Diffusion coefficient of a generalized exclusion process with up to 2 particles a site

Each site of an infinite chain holds 0 to 2 particles. Strings of adjacent sites change at these rates:
10 ⇌ 01: 2 both ways
11 ⇌ 02: 1/2 forward, 1 back
20 ⇌ 11: 1 forward, 1/2 back
21 ⇌ 12: 3 both ways
In equilibrium the sites are independent, and 0, 1, 2 have probabilities 8/13, 4/13, 1/13. Particles are conserved, so there is no gap: if nothing else is conserved, hydrodynamics predicts that a wave of small wave number k relaxes at the rate Dk². Bound the Green–Kubo coefficient D.

Bounds are rounded outwards (lower ones down, upper ones up). Percentages come from the printed bounds, and the one after “at least” is rounded down.

The density is 6/13, and the particle number's variance per site is χ = 68/169. By the Varadhan–Spohn formula, Dχ is the infimum of ΣPc(d + δG)². The sum is over the forward moves, of probability P, rate c and particle displacement d, and δG is the change in any weighted count G of local patterns. G = 0 gives Dχ ≤ (32/169)(2) + (16/169)(1/2) + (8/169) + (4/169)(3) = 92/169, so D ≤ 23/17.

Upper bounds. Let N count a pattern, with * for any site. Scaling one count optimally removes b²/A, where b = ΣPc·d·δG and A = ΣPc·δG². For G = N(12) − N(21), the flux Pc, in units of 1/28561, splits by (d, δG) as (1, −1): 960, (1, 0): 11132, (1, 1): 2624, (1, 2): 832. The distinct gains from a pattern of up to 3 sites that contains no 0, alone or less its mirror image:
G | b | A | D ≤
N(12) | 128/2197 | 0.09579 | 1.265
N(112) | 512/28561 | 0.03816 | 1.333
N(122) | 128/28561 | 0.01039 | 1.349
N(12) − N(21) | 256/2197 | 0.2420 | 1.214
N(112) − N(211) | 0.03585 | 0.07462 | 1.311
N(122) − N(221) | 256/28561 | 0.01488 | 1.340
Together, N(12) − N(21) and N(1*2) − N(2*1) have A = [[6912,−2240], [−2240,6656]]/28561 and b = (256/2197, 0). The weights −A⁻¹b = (−0.540, −0.182) remove b·A⁻¹b, and give D ≤ 1.197.

Lower bounds. Take other reversible rates a, of either sign, on the same moves, such that forward minus backward rates in a window equal h(window less its last site) − h(window less its first). Then ΣPa·δG = 0 for every G, and Cauchy–Schwarz gives Dχ ≥ (ΣPad)²/Σ(Pa²/c).
With each rule padded to 2 sites, take a = 8 for 10→01, 3 for 11→02, 6 for 20→11, −2 for 21→12. Then h = 8[1] + 6[2], where brackets test a pattern. So Dχ ≥ (344/169)²/(4816/507), and D ≥ 129/119.
With each rule padded to 4 sites, take a = 10 for 0100→0010, 10 for 0101→0011, 8 for 0102→0012, 10 for 1100→1010, 10 for 1101→1011, 8 for 1102→1012, 8 for 2100→2010, 8 for 2101→2011, 6 for 2102→2012, 3 for 0110→0020, 5 for 0111→0021, 6 for 0112→0022, 2 for 1110→1020, 4 for 1111→1021, 5 for 1112→1022, 2 for 2111→2021, 3 for 2112→2022, 6 for 0200→0110, 4 for 0201→0111, 10 for 1200→1110, 8 for 1201→1111, 4 for 1202→1112, 12 for 2200→2110, 10 for 2201→2111, 6 for 2202→2112, 2 for 0210→0120, 6 for 0211→0121, 4 for 0212→0122, 6 for 1210→1120, 10 for 1211→1121, 8 for 1212→1122, 4 for 2210→2120, 8 for 2211→2121, 6 for 2212→2122, and otherwise 0. Then h = 10[*1*] − 2[*12] + 6[*2*] + 4[*21] + 6[*22] + 2[1*2] − 3[111] − 6[112] + 4[12*] − 6[122] + 2[2*1] + 6[2*2] − 2[21*] − 6[211] − 6[212] + 6[22*] − 6[221] − 12[222]. So Dχ ≥ (5656/2197)²/(14.05), and D ≥ 1.172.

Optimizing over all patterns, or all such rates, within a window:
sites | independent choices of a | D ≥ | D ≤ | seconds
2 | 2 | 1.084 | 1.214 | <0.01
3 | 2 | 1.084 | 1.1958 | 0.01
4 | 8 | 1.174 | 1.1927 | 0.1
5 | 16 | 1.178 | 1.1921 | 1
6 | 54 | 1.1886 | – | 0.6

So 1.1886 ≤ D ≤ 1.1921, a width of 0.29% of the upper bound. The uncorrelated estimate G = 0 is too high by at least 13%. With the same rates at other densities (a on 5 sites, G on 4):
density | bound from G = 0 | D ≥ | D ≤
38/685 | 1.852 | 1.846 | 1.847
14/85 | 1.640 | 1.600 | 1.604
30/29 | 1.342 | 1.012 | 1.048
198/125 | 1.833 | 1.649 | 1.673